Charge transfer with four strictly correlated electrons on 8 sites of a triangular lattice

A finite lattice model has four electrons, at most one per site. Along two unit vectors at 60°, the sites are A (0,0), B (1,0), C (2,0), D (3,0), E (4,0), F (0,1), G (1,1), H (0,2):

  A B C D E
   F G
    H

The Coulomb pair energy 100/r is rounded to w = 100, 58, 50, 38, 33, 29, 28, 25 at squared distances r² = 1, 3, 4, 7, 9, 12, 13, 16. For 0 ≤ x ≤ 0.6 the mean occupations are ρ = A 0.55, B 1 − x, C 0.55, D 0.3, E 0.15 + x, F 0.55, G 0.6 − x, H 0.3 + x. A plan is a mixture of configurations (lists of occupied sites) with these means, and V(x) is the least mean repulsion of any plan.

The pair energies are
    B   C   D   E   F   G   H
A 100  50  33  25 100  58  50
B     100  50  33 100 100  58
C         100  50  58 100  50
D             100  38  58  38
E                  28  38  29
F                     100 100
G                         100

Lower bounds. For a potential u on the sites, let c be the least of repulsion minus summed u over the 70 configurations. Averaging over a plan gives V(x) ≥ c + Σ u_i ρ_i(x), a line of slope u_E + u_H − u_B − u_G. Each u below is optimal at the stated x, and a configuration that attains c is in brackets.
1. At x = 0, u = (139, 228, 156, 47, 0, 186, 186, 86) has c = 508 − 709 = −201 (ABCF) and Σuρ = 644.05 − 328x, so V ≥ 443.05 − 328x.
2. At x = 0.6, u = (31, 56, 23, 36, 0, 92, 61, 35) has c = 311 − 146 = 165 (ACEF) and Σuρ = 194.2 − 82x, so V ≥ 359.2 − 82x.
3. Lines 1 and 2 cross at x ≈ 0.34, where u = (96, 154, 124, 45, 0, 151, 154, 94) has c = 408 − 468 = −60 (ABCH) and Σuρ = 492.15 − 214x, so V ≥ 432.15 − 214x.
4. Lines 1 and 3 cross at x ≈ 0.10, where u = (131, 190, 126, 47, 0, 178, 156, 86) has c = 408 − 533 = −125 (ABCH) and Σuρ = 562.75 − 260x, so V ≥ 437.75 − 260x.
5. Lines 2 and 3 cross at x ≈ 0.55, where u = (31, 81, 48, 36, 0, 92, 86, 35) has c = 311 − 171 = 140 (ACEF) and Σuρ = 247.95 − 132x, so V ≥ 387.95 − 132x.
6. Lines 1 and 4 cross at x ≈ 0.08, where u = (139, 206, 134, 47, 0, 186, 164, 86) has c = 508 − 665 = −157 (ABCF) and Σuρ = 596.75 − 284x, so V ≥ 439.75 − 284x.
7. Lines 3 and 4 cross at x ≈ 0.12, where u = (98, 157, 126, 47, 0, 145, 156, 86) has c = 408 − 467 = −59 (ABCH) and Σuρ = 493.45 − 227x, so V ≥ 434.45 − 227x.
8. Lines 3 and 5 cross at x ≈ 0.54, where u = (96, 154, 115, 36, 0, 151, 145, 94) has c = 408 − 459 = −51 (ABCH) and Σuρ = 479.1 − 205x, so V ≥ 428.1 − 205x.
9. Lines 3 and 7 cross at x ≈ 0.18, where u = (97, 156, 126, 47, 0, 152, 156, 94) has c = 408 − 473 = −65 (ABCH) and Σuρ = 498.15 − 218x, so V ≥ 433.15 − 218x.
10. Lines 7 and 9 cross at x ≈ 0.14, where u = (97, 156, 126, 47, 0, 145, 156, 87) has c = 408 − 466 = −58 (ABCH) and Σuρ = 492.2 − 225x, so V ≥ 434.2 − 225x.
11. Lines 3 and 9 cross at x = 0.25, where u = (97, 155, 125, 46, 0, 152, 155, 94) has c = 408 − 471 = −63 (ABCH) and Σuρ = 495.7 − 216x, so V ≥ 432.7 − 216x.

Upper bounds. At both ends, and wherever the highest line changes, a plan attains it:
x = 0: 0.3 ABCH + 0.3 BDFG + 0.15 ABCG + 0.15 BEFG + 0.1 ABCF costs 0.3·408 + 0.3·446 + 0.15·508 + 0.15·399 + 0.1·508 = 443.05.
Lines 1 and 6, x = 3.3/44 = 0.075: 0.375 ABCH + 0.225 BDFG + 0.15 BEFG + 0.075 ABDG + 0.075 ACFG + 0.075 BCEF + 0.025 ABCF costs 0.375·408 + 0.225·446 + 0.15·399 + 0.075·399 + 0.075·466 + 0.075·369 + 0.025·508 = 418.45.
Lines 6 and 4, x = 2/24 = 1/12: 23/60 ABCH + 13/60 BDFG + 0.15 BEFG + 1/12 ACFG + 1/12 BCEF + 1/15 ABDG + 1/60 ABDF costs (23/60)·408 + (13/60)·446 + 0.15·399 + (1/12)·466 + (1/12)·369 + (1/15)·399 + (1/60)·421 = 4993/12.
Lines 4 and 7, x = 3.3/33 = 0.1: 0.4 ABCH + 0.2 BDFG + 0.15 BEFG + 0.1 BCEF + 0.05 ABDG + 0.05 ACFG + 0.05 ADFG costs 0.4·408 + 0.2·446 + 0.15·399 + 0.1·369 + 0.05·399 + 0.05·466 + 0.05·387 = 411.75.
Lines 7 and 10, x = 0.25/2 = 0.125: 0.425 ABCH + 0.2 BDFG + 0.15 BEFG + 0.1 ADFG + 0.1 BCEF + 0.025 ACEG costs 0.425·408 + 0.2·446 + 0.15·399 + 0.1·387 + 0.1·369 + 0.025·321 = 406.075.
Lines 10 and 9, x = 1.05/7 = 0.15: 0.35 ABCH + 0.15 BCEF + 0.15 BDFG + 0.15 BEFG + 0.1 ADFG + 0.05 ABDH + 0.05 ACGH costs 0.35·408 + 0.15·369 + 0.15·446 + 0.15·399 + 0.1·387 + 0.05·329 + 0.05·408 = 400.45.
Lines 9 and 11, x = 0.45/2 = 0.225: 0.225 BCEF + 0.2 ABCH + 0.15 BEFG + 0.125 ABDH + 0.125 ACGH + 0.1 ADFG + 0.075 BDFH costs 0.225·369 + 0.2·408 + 0.15·399 + 0.125·329 + 0.125·408 + 0.1·387 + 0.075·384 = 384.1.
Lines 11 and 3, x = 0.55/2 = 0.275: 0.175 ABDH + 0.175 ACGH + 0.175 BCEF + 0.15 BEFG + 0.125 BDFH + 0.1 ABCH + 0.1 ACEF costs 0.175·329 + 0.175·408 + 0.175·369 + 0.15·399 + 0.125·384 + 0.1·408 + 0.1·311 = 373.3.
Lines 3 and 8, x = 4.05/9 = 0.45: 0.35 ACEH + 0.3 BDFH + 0.15 BEFG + 0.1 ABCH + 0.1 ACEF costs 0.35·254 + 0.3·384 + 0.15·399 + 0.1·408 + 0.1·311 = 335.85.
Lines 8 and 5, x = 40.15/73 = 0.55: 0.45 ACEH + 0.3 BDFH + 0.1 ACEF + 0.1 BEFH + 0.05 BEFG costs 0.45·254 + 0.3·384 + 0.1·311 + 0.1·348 + 0.05·399 = 315.35.
Lines 5 and 2, x = 28.75/50 = 0.575: 0.45 ACEH + 0.275 BDFH + 0.125 BEFH + 0.075 ACEF + 0.025 AEFG + 0.025 BDEF + 0.025 CEFH costs 0.45·254 + 0.275·384 + 0.125·348 + 0.075·311 + 0.025·349 + 0.025·349 + 0.025·315 = 312.05.
x = 0.6: 0.45 ACEH + 0.2 BDFH + 0.15 BEFH + 0.05 ACEF + 0.05 ADFH + 0.05 BDEF + 0.05 CEFH costs 0.45·254 + 0.2·384 + 0.15·348 + 0.05·311 + 0.05·359 + 0.05·349 + 0.05·315 = 310.
Mixing neighbouring plans attains it in between, so V is exact throughout. Its greatest sag below its end-to-end chord is 9.34, and relative to that the largest gap was 299% with 2 lines, 13% with 3, 12% with 4, 8.6% with 5 to 7, 3.1% with 8 and 0.54% with 9 or 10.

At a kink two potentials are optimal, so their difference stops a combination of counts n from fluctuating:
x | slope | in every optimal plan
0.075 | −328 → −284 | n(BCG) = 2
1/12 | −284 → −260 | n(DEH) − n(B) = 0
0.1 | −260 → −227 | n(ABF) = 2
0.125 | −227 → −225 | n(H) − n(AB) = −1
0.15 | −225 → −218 | n(FH) = 1
0.225 | −218 → −216 | n(AEFH) = 2
0.275 | −216 → −214 | n(EH) = 1
0.45 | −214 → −205 | n(CDG) = 1
0.55 | −205 → −132 | 59n(DE) − 6n(A) − 8n(C) − 14n(B) = 45, and also n(AB) = 1
0.575 | −132 → −82 | n(BCG) = 1
For any bias b between −205 and −132, V(x) − bx is least at x = 0.55.